Particular solutions in a notched hexagon

The vertices are A(1, 0), B(4, 1), C(6, 0), D(7, 2), E(1, 4) and F(0, 2), anticlockwise. Enclose the lowest eigenvalues of the continuum −∇² with hard walls.

Bounds are rounded outwards (lower ones down, upper ones up), and the relative error ε is rounded up.

In polar coordinates about a corner, with θ = 0 on the next side and continuous across the polygon, write [ν] = J_ν(1.29r) sin νθ. If ν is a multiple of 180°/angle, this vanishes on both adjacent sides. The sum u of the terms below solves −∇²u = 1.29²u exactly, and is fitted to be small on the walls. Every fit starts from an accurate finite-element estimate of the level.

corner | angle | terms | r, θ at (2, 2) | value there
A | 98.13° | 0.44[1.834] + 1.24[3.669] | 2.236, 45.0° | 0.269
B | 225° | 0.85[4/5] − 0.73[8/5] + 1.18[12/5] + 0.07[16/5] − 2.47[4] | 2.236, 180.0° | 0.952
C | 90° | −1.47[2] − 0.77[4] | 4.472, 90.0° | 0
D | 81.87° | 1.41[2.199] − 3.89[4.397] | 5.000, 18.4° | −1.585
E | 98.13° | 0.46[1.834] + 1.88[3.669] | 2.236, 53.1° | 0.148
F | 126.87° | 1.94[1.419] + 2.22[2.838] − 3.27[4.256] | 2.000, 63.4° | 1.215

side | u at its midpoint, corner by corner | proved bound on its size along the side
AB | −0.0882 − 0.7432 − 0.0325 + 0.8543 = −0.0096 | 0.011
BC | −0.3175 + 0.9557 − 0.2665 − 0.3722 = −0.0005 | 0.0027
CD | 0.0313 − 0.0650 + 0.2349 − 0.1983 = 0.0029 | 0.0059
DE | 0.4146 − 0.2255 + 0.0338 − 0.2297 = −0.0068 | 0.017
EF | −0.2836 + 0.0391 − 0.0041 + 0.2466 = −0.0020 | 0.016
FA | −0.6277 − 0.2913 + 0.2863 + 0.6283 = −0.0044 | 0.0059

On the disc of radius 1.55 about (2, 2), the angular mean of u is 0.999 J₀(1.29r), whose square integrates to 0.999²π×1.55²(J₀² + J₁²), with J₀ = 0.224 and J₁ = 0.577 at the rim. So ‖u‖ ≥ 1.69. Then ε = (wall maximum)√area/‖u‖ ≤ 0.017√16.5/1.69 ≤ 0.041, and Moler–Payne puts a level between 1.29²/(1 ± ε), in [1.59, 1.74]. It is λ₁, since finite elements prove λ₂ ≥ 2.88. Longer sums, with the wavenumber refitted, give:

terms | relative error ε | lower | upper | time
24 | 0.0051 | 1.645 | 1.663 | 0.3 s
32 | 0.00048 | 1.6535 | 1.6551 | 0.3 s
40 | 8.7×10⁻⁵ | 1.65415 | 1.65445 | 0.3 s
48 | 1.4×10⁻⁵ | 1.654279 | 1.654326 | 0.5 s

With one corner left out and all 40 terms placed at the others, ε is 0.13 without B (ν = 4/5), 0.015 without F (ν = 1.419), 0.0023 without E (ν = 1.834), 0.0017 without A (ν = 1.834), 0.00012 without C (ν = 2) and 0.00011 without D (ν = 2.199).

Higher levels are enclosed in the same way, and numbered by finite-element bounds on their neighbours.

level | the one before ≤ | the next ≥ | ε, 48 terms | enclosure
2 | 1.66 | 3.85 | 7.6×10⁻⁵ | 2.91399 to 2.91444
3 | 2.92 | 4.65 | 4.6×10⁻⁵ | 3.90191 to 3.90227
4 | 3.91 | 5.52 | 1.2×10⁻⁵ | 4.71720 to 4.71732